A one-dimensional cluster A₄B₂ with contact forces

The real line holds four bosons A of mass 2 and two bosons B of mass 1. H = Σpᵢ²/2mᵢ + Σgᵢⱼδ(xᵢ − xⱼ) over 15 pairs (ħ = 1), where g(AA) = −3, g(AB) = −1 and g(BB) = −2. Is A₄B₂ stable, and where is the bottom E of its spectrum?

Decimal bounds, including those on the margin of stability, are rounded outwards (lower ones down, upper ones up). Percentages come from the printed bounds.

A pair of reduced mass μ has the cusp exp(−κ|x|), with κ = −μg: κ(AA) = 3 × 1 = 3, κ(AB) = 1 × 2/3 = 2/3 and κ(BB) = 2 × 1/2 = 1. So A₂ is bound at −½ × 3 × 3 = −9/2, AB is bound at −½ × 2/3 × 1 = −1/3 and B₂ is bound at −½ × 1 × 2 = −1.

Hall–Post: the internal kinetic energy is the sum of the pairs' relative ones with weights (mᵢ + mⱼ)/10, and each weight divides that pair's energy. That gives E ≥ −6 × (9/2)/(2/5) − 8 × (1/3)/(3/10) − 1/(1/5) = −1465/18 ≥ −81.3889.

Barta: E is at least the least Hψ/ψ of any positive ψ. The product ψ of the 15 cusps cancels every δ, and decays in each gap at the rate a = Σκ of the pairs spanning it. With vᵢ = −∂ᵢ ln ψ/mᵢ, the nine orderings up to reflection have
ordering | a | v | Hψ/ψ = −Σ½mv² | probability, rounded to sum to 1
AAAABB | 31/3, 44/3, 13, 16/3, 11/3 | −31/6, −13/6, 5/6, 23/6, 5/3, 11/3 | −494/9 | 0.3181
AAABAB | 31/3, 44/3, 13, 38/3, 11/3 | −31/6, −13/6, 5/6, 1/3, 9/2, 11/3 | −532/9 | 0.1339
AAABBA | 31/3, 44/3, 13, 38/3, 31/3 | −31/6, −13/6, 5/6, 1/3, 7/3, 31/6 | −554/9 | 0.0475
AABAAB | 31/3, 44/3, 47/3, 38/3, 11/3 | −31/6, −13/6, −1, 3/2, 9/2, 11/3 | −550/9 | 0.1112
AABABA | 31/3, 44/3, 47/3, 38/3, 31/3 | −31/6, −13/6, −1, 3/2, 7/3, 31/6 | −572/9 | 0.0395
AABBAA | 31/3, 44/3, 47/3, 44/3, 31/3 | −31/6, −13/6, −1, 1, 13/6, 31/6 | −574/9 | 0.0170
ABAAAB | 31/3, 38/3, 47/3, 38/3, 11/3 | −31/6, −7/3, −3/2, 3/2, 9/2, 11/3 | −548/9 | 0.1287
ABAABA | 31/3, 38/3, 47/3, 38/3, 31/3 | −31/6, −7/3, −3/2, 3/2, 7/3, 31/6 | −190/3 | 0.0228
BAAAAB | 11/3, 38/3, 47/3, 38/3, 11/3 | −11/3, −9/2, −3/2, 3/2, 9/2, 11/3 | −526/9 | 0.1813
The least value, in AABBAA, proves E ≥ −574/9 ≥ −63.7778. The probabilities go as 1/Πa, halved for AABBAA, ABAABA and BAAAAB with no separate mirror image, and averaging with their unrounded values gives E ≤ −58.5655.

The v need not be a gradient. Squaring ∂ᵢ + mᵢvᵢ proves E ≥ −max Σ½mv² whenever the separation speeds of two neighbours, before and after their exchange, add up to at least −2g: 6 for AA, 2 for AB and 4 for BB. The optimum rounds to this, with v reversed and negated in mirror images.
ordering | v | Σ½mv²
AAAABB | −5.3, −2.3, 0.7, 3.7, 2.19, 4.19 | 58.7361
AAABAB | −5.2, −2.2, 0.8, 0.75, 4.26, 3.94 | 58.71065
AAABBA | −5.14, −2.14, 0.86, 0.54, 2.54, 4.86 | 58.73
AABAAB | −5.11, −2.11, −0.72, 1.33, 4.33, 3.88 | 58.8684
AABABA | −5.04, −2.04, −0.9, 1.42, 2.43, 4.88 | 58.75145
AABBAA | −4.99, −1.99, −1, 1, 1.99, 4.99 | 58.7204
ABAAAB | −5, −2.21, −1.6, 1.4, 4.4, 3.83 | 58.6565
ABAABA | −4.93, −2.36, −1.5, 1.5, 2.36, 4.93 | 58.6794
BAAAAB | −3.71, −4.5, −1.5, 1.5, 4.5, 3.71 | 58.7641
In AAAABB, for instance, AA has 2 × 3 = 6, AB has −1.51 + 3.51 = 2 with AAABAB and BB has 2 × 2 = 4. Hence E ≥ −58.8684.

For an upper bound, let the rate in a gap depend freely on the two groups that it separates: a = 10.3 for A–A₃B₂, 3.9 for B–A₄B, 14.8 for A₂–A₂B₂, 12.7 for AB–A₃B, 6 for B₂–A₄, 13.3 for A₃–AB₂ and 15.6 for A₂B–A₂B.
ordering | probability, rounded to sum to 1 | v | Σ½mv² | contacts Σga
AAAABB | 0.2898 | −5.15, −2.25, 0.75, 3.65, 2.1, 3.9 | 55.28 | −30.9 − 44.4 − 39.9 − 6 − 7.8 = −129
AAABAB | 0.1369 | −5.15, −2.25, 0.75, 0.6, 4.4, 3.9 | 59.29 | −30.9 − 44.4 − 13.3 − 12.7 − 3.9 = −105.2
AAABBA | 0.0518 | −5.15, −2.25, 0.75, 0.6, 2.4, 5.15 | 61.73 | −30.9 − 44.4 − 13.3 − 25.4 − 10.3 = −124.3
AABAAB | 0.1167 | −5.15, −2.25, −0.8, 1.45, 4.4, 3.9 | 60.97 | −30.9 − 14.8 − 15.6 − 38.1 − 3.9 = −103.3
AABABA | 0.0442 | −5.15, −2.25, −0.8, 1.45, 2.4, 5.15 | 63.41 | −30.9 − 14.8 − 15.6 − 12.7 − 10.3 = −84.3
AABBAA | 0.0190 | −5.15, −2.25, −0.8, 0.8, 2.25, 5.15 | 63.81 | −30.9 − 14.8 − 31.2 − 14.8 − 30.9 = −122.6
ABAAAB | 0.1361 | −5.15, −2.4, −1.45, 1.45, 4.4, 3.9 | 60.57 | −10.3 − 12.7 − 46.8 − 38.1 − 3.9 = −111.8
ABAABA | 0.0258 | −5.15, −2.4, −1.45, 1.45, 2.4, 5.15 | 63.01 | −10.3 − 12.7 − 46.8 − 12.7 − 10.3 = −92.8
BAAAAB | 0.1797 | −3.9, −4.4, −1.45, 1.45, 4.4, 3.9 | 58.14 | −3.9 − 38.1 − 46.8 − 38.1 − 3.9 = −130.8
The unrounded entries give E ≤ −58.6689, and sums of 3, 8 and 24 such functions, which lack in–out correlation between identical particles, give −58.6754, −58.6868 and −58.6930 (0.88 s).

Against E ≤ −58.6930, relative gaps are 39% for Hall–Post, 8.7% for Barta and 0.082% for the unrounded v, whose bound is −58.7410 (20 ms). Uncertified, the optimum's multipliers (and the trial state) give probability 0.266 (0.280) to AAAABB, 0.189 (0.185) to BAAAAB and 0.140 (0.137) to ABAAAB, the trial state's three likeliest orderings, while ⟨δ⟩ is 5.17 (5.17) for AA, 2.52 (2.53) for AB and 2.10 (2.08) for BB.

The same bound on the fragments gives thresholds of at least −50.0914 for B + A₄B, −46 for B₂ + A₄, at least −26.6083 for A + A₃B₂, at least −21.2127 for AB + A₃B, at least −20.1672 for A₃ + AB₂, at least −13.7420 for A₂ + A₂B₂ and at least −11.5866 for A₂B + A₂B. So A₄B₂ is stable, by at least 8.6016, or about 15% of |E|.